Two electrons on a ring with a barrier

Two electrons (ħ = m = 1) move in the continuum on a ring of circumference 8, with −4 ≤ x ≤ 4, in the potential v(x) = χ[−0.25, 0.25], where χ is 1 on its interval and 0 elsewhere. They have the softened Coulomb repulsion w(r) = 1/√(r² + 0.25) along the chord r = (8/π)|sin(πΔx/8)|. E is the lowest singlet without flux. What does a flux Φ of half a quantum do?

Bounds, including those on w and one-electron levels, are rounded outwards (lower ones down, upper ones up). Tabulated gaps come from the printed numbers.

The lowest one-electron levels are:
Φ | orbital | free wavenumber | energy to first order in v | certified at least
0 | 1 | 0 | 0 + 0.063 | 0.037
0 | 2, 3 | ±(1/4)π | 0.308 + 0.063 ± 0.061 | 0.309, 0.420
0 | 4, 5 | ±(1/2)π | 1.234 + 0.063 ± 0.056 | 1.239, 1.355
½ | 1, 2 | ±(1/8)π | 0.077 + 0.063 ± 0.062 | 0.077, 0.168
Dropping w gives E ≥ 2 × 0.037 = 0.074, and w ≥ w(8/π) ≥ 0.385 raises that to 0.459.

A preliminary trial state gives E ≤ 0.68. Bazley's inequality w ≥ P[P(w + c)⁻¹P]⁻¹P − c holds for any projection P and shift c > 0. If P keeps the orbital products with energy under the cutoff 0.68 + c, all others stay at or above 0.68, and a finite matrix gives the bound. For the orbitals (1,1) alone, ⟨w⟩ ≈ 0.786 would become 1/0.7285 − 0.7 ≈ 0.673 at c = 0.7. The cutoff 1.38 keeps seven singlets and gives 0.675. The best trial state's main configurations in the first eight orbitals have these uncertified weights.
orbitals | energy | in that matrix's lowest state | in the best trial state
(1,1) | 2 × 0.037 = 0.074 | 0.8265 | 0.8190
(2,2) | 2 × 0.309 = 0.618 | 0.1033 | 0.1073
(1,3) | 0.037 + 0.420 = 0.457 | 0.0357 | 0.0368
(3,3) | 2 × 0.420 = 0.840 | 0.0345 | 0.0361
(2,4) | 0.309 + 1.239 = 1.548 | left out | 0.0002
all others | – | under 0.0005 | 0.0006

Rayleigh–Ritz gives upper bounds, and gaps are relative to w's effect, 0.603.
c | cutoff | states | lower | upper | gap | time
0.7 | 1.38 | 7 | 0.6758 | 0.6789 | 0.51% | 20 ms
3 | 3.68 | 21 | 0.67704 | 0.67742 | 0.063% | 20 ms
10 | 10.68 | 58 | 0.677195 | 0.677224 | 0.0048% | 20 ms
30 | 30.68 | 160 | 0.6772027 | 0.6772123 | 0.0016% | 40 ms
So 0.6772027 ≤ E ≤ 0.6772123. Even without w, the enclosures of the orbital energies would leave a gap of 6.3×10⁻⁶. The trial state has ⟨w⟩ ≈ 0.500 and largest natural occupations 1.699, 0.215, 0.085, under 0.001.

The same method encloses the other states.
state | bound without w | main orbitals and weight | lower | upper | minus E
lowest triplet at Φ = 0 | 0.346 | (1,2), 99% | 0.808557 | 0.808577 | [0.1313447, 0.1313743]
lowest singlet at Φ = ½ | 0.154 | (1,1), 58% | 0.7793133 | 0.7793176 | [0.1021010, 0.1021149]
lowest triplet at Φ = ½ | 0.245 | (1,2), 99% | 0.7100914 | 0.7101011 | [0.0328791, 0.0328984]
The flux raises the ground state by between 0.0328791 and 0.0328984. The ground state is a singlet at Φ = 0 and a triplet at Φ = ½.

Other repulsions give:
w | ground state at Φ = 0 | at Φ = ½ | shift
0.1/√(r² + 0.25) | singlet [0.15175, 0.15177] | singlet [0.23992, 0.23993] | [0.08815, 0.08818]
0.25/√(r² + 0.25) | singlet [0.25607, 0.25609] | singlet [0.35370, 0.35371] | [0.09761, 0.09764]
0.5/√(r² + 0.25) | singlet [0.41052, 0.41054] | triplet [0.48091, 0.48093] | [0.07037, 0.07041]
1.5/√(r² + 0.25) | singlet [0.91776, 0.91778] | triplet [0.93494, 0.93496] | [0.01716, 0.01720]